Certified correlations of the spin-(½, 1) Heisenberg cross-coupled ladder with four-spin exchange

Each cell n ∈ ℤ has spins aₙ and bₙ of lengths ½ and 1 (ħ = 1), and

H = Σₙ [aₙ·aₙ₊₁ + bₙ·bₙ₊₁ + 0.5 aₙ·bₙ − aₙ·bₙ₊₁ − bₙ·aₙ₊₁ + 0.25 (aₙ·aₙ₊₁)(bₙ·bₙ₊₁)].

Bound the mean of O = bₙ·aₙ₊₂, averaged over n, in every ground state, and then other correlations.

Bounds, including those on probabilities, are rounded outwards (lower ones down, upper ones up). Widths and probabilities come from the printed bounds.

The spectrum of O runs from −1 to 0.5. A matrix-product state of bond dimension χ = 48 has energy at most U = −2.7866 per cell. A ground state of H is a trial state for H + tΣₙO, so if that operator's energy is at least L(t), then t⟨O⟩ ≥ L(t) − U.

For t = 1, that operator is the sum of the translates of

K = 0.58 a₂·a₃ + 0.42 a₃·a₄ + 0.5 b₁·b₂ + 0.5 b₂·b₃ + 0.1 a₂·b₂ + 0.4 a₃·b₃ − a₂·b₃ − 2.28 b₁·a₂ + 0.82 b₂·a₃ + 0.46 b₃·a₄ + 0.25 (a₂·a₃)(b₂·b₃) + 0.58 b₁·a₃ + 0.42 b₂·a₄.

The lowest sectors of K begin at −3.552 for total spin ½, −3.568 for 3/2 and −3.091 for 5/2. So ⟨O⟩ ≥ (−3.568 + 2.7866)/1 ≥ −0.782.

For t = −1, take

K = 0.7 a₂·a₃ + 0.3 a₃·a₄ + 0.5 b₁·b₂ + 0.5 b₂·b₃ + 0.5 a₂·b₂ − a₂·b₃ + 0.1 b₁·a₂ − 0.7 b₂·a₃ − 0.4 b₃·a₄ + 0.25 (a₂·a₃)(b₂·b₃) − 0.5 b₁·a₃ − 0.5 b₂·a₄.

The lowest sectors of K begin at −2.549 for total spin ½, −2.562 for 3/2 and −2.348 for 5/2. So ⟨O⟩ ≤ (−2.562 + 2.7866)/(−1) ≤ −0.224.

Averaged over translations, any state's density matrix on the consecutive sites a₁, b₁, a₂, b₂, a₃, b₃, a₄, b₄, a₅ (written a₁…a₅) has equal marginals on its first and last seven spins. Minimizing the energy over all such matrices, at round values of t picked with hindsight from the optimization below, gives:

t | L(t) | ⟨O⟩
−2 | −2.612 | ≤ −0.087
−1 | −2.448 | ≤ −0.338
−0.5 | −2.615 | ≤ −0.343
0.5 | −3.161 | ≥ −0.749
1 | −3.474 | ≥ −0.688
2 | −4.195 | ≥ −0.705

With t optimized for each side, and shown rounded, the interval closes as follows. Each row rests on separate certificates, which are not printed. Widths are fractions of the operator's spectral range.

best cluster tried of each length, by L(0) | L(0) | best t (lower, upper) | ⟨O⟩ | width | time
b₁…b₃ | −2.993 | 2.729, −0.722 | −0.852 to −0.177 | 45% | 0.06 s
b₁…a₄ | −2.922 | 1.36, −0.788 | −0.773 to −0.261 | 34% | 0.09 s
b₁…b₄ | −2.912 | 1.52, −0.75 | −0.765 to −0.343 | 28% | 0.2 s
a₁…b₄ | −2.910 | 1.52, −0.767 | −0.765 to −0.364 | 27% | 0.5 s
a₁…a₅ | −2.874 | 1.19, −0.741 | −0.685 to −0.371 | 21% | 3 s

Without any U, a₁…a₅ allows −1 to 0.5; with U = −2.437 (χ = 1), −0.857 to 0.006; with U = −2.661 (χ = 2), −0.767 to −0.219; with U = −2.733 (χ = 4), −0.725 to −0.303; with U = −2.775 (χ = 8), −0.694 to −0.355.

The same method bounds other means. The last two columns, from the density matrix that gives L(0) and from the trial state, are uncertified.

operator | spectral range | proved on a₁…a₅ | width | at L(0) | trial state
aₙ·aₙ₊₁ | 1 | −0.419 to −0.268 | 15% | −0.364 | −0.338
bₙ·bₙ₊₁ | 3 | −1.412 to −1.238 | 5.8% | −1.342 | −1.295
aₙ·bₙ | 1.5 | −0.799 to −0.486 | 21% | −0.652 | −0.637
aₙ·bₙ₊₁ | 1.5 | 0.419 to 0.5 | 5.4% | 0.487 | 0.476
(aₙ·aₙ₊₁)(bₙ·bₙ₊₁) | 2.25 | 0.358 to 0.638 | 12% | 0.530 | 0.473
bₙ·aₙ₊₂ | 1.5 | −0.685 to −0.371 | 21% | −0.550 | −0.480
aₙ·aₙ₊₂ | 1 | 0.165 to 0.25 | 8.5% | 0.240 | 0.224
bₙ·bₙ₊₂ | 3 | 0.751 to 1 | 8.3% | 0.977 | 0.867
bₙ·aₙ₊₃ | 1.5 | 0.273 to 0.5 | 15% | 0.484 | 0.392

These averages over n have consequences. The spins aₙ and aₙ₊₁ are entangled for at least some n, as −0.268 < −0.25, the limit for separable states, and form a singlet with mean probability 51.8 to 66.9%. The spins bₙ and bₙ₊₁ are entangled for at least some n, as −1.238 < −1. The spins aₙ and bₙ add up to ½ with mean probability 65.7 to 86.6%. The spins aₙ and bₙ₊₁ add up to ½ with mean probability 0.0 to 5.4%.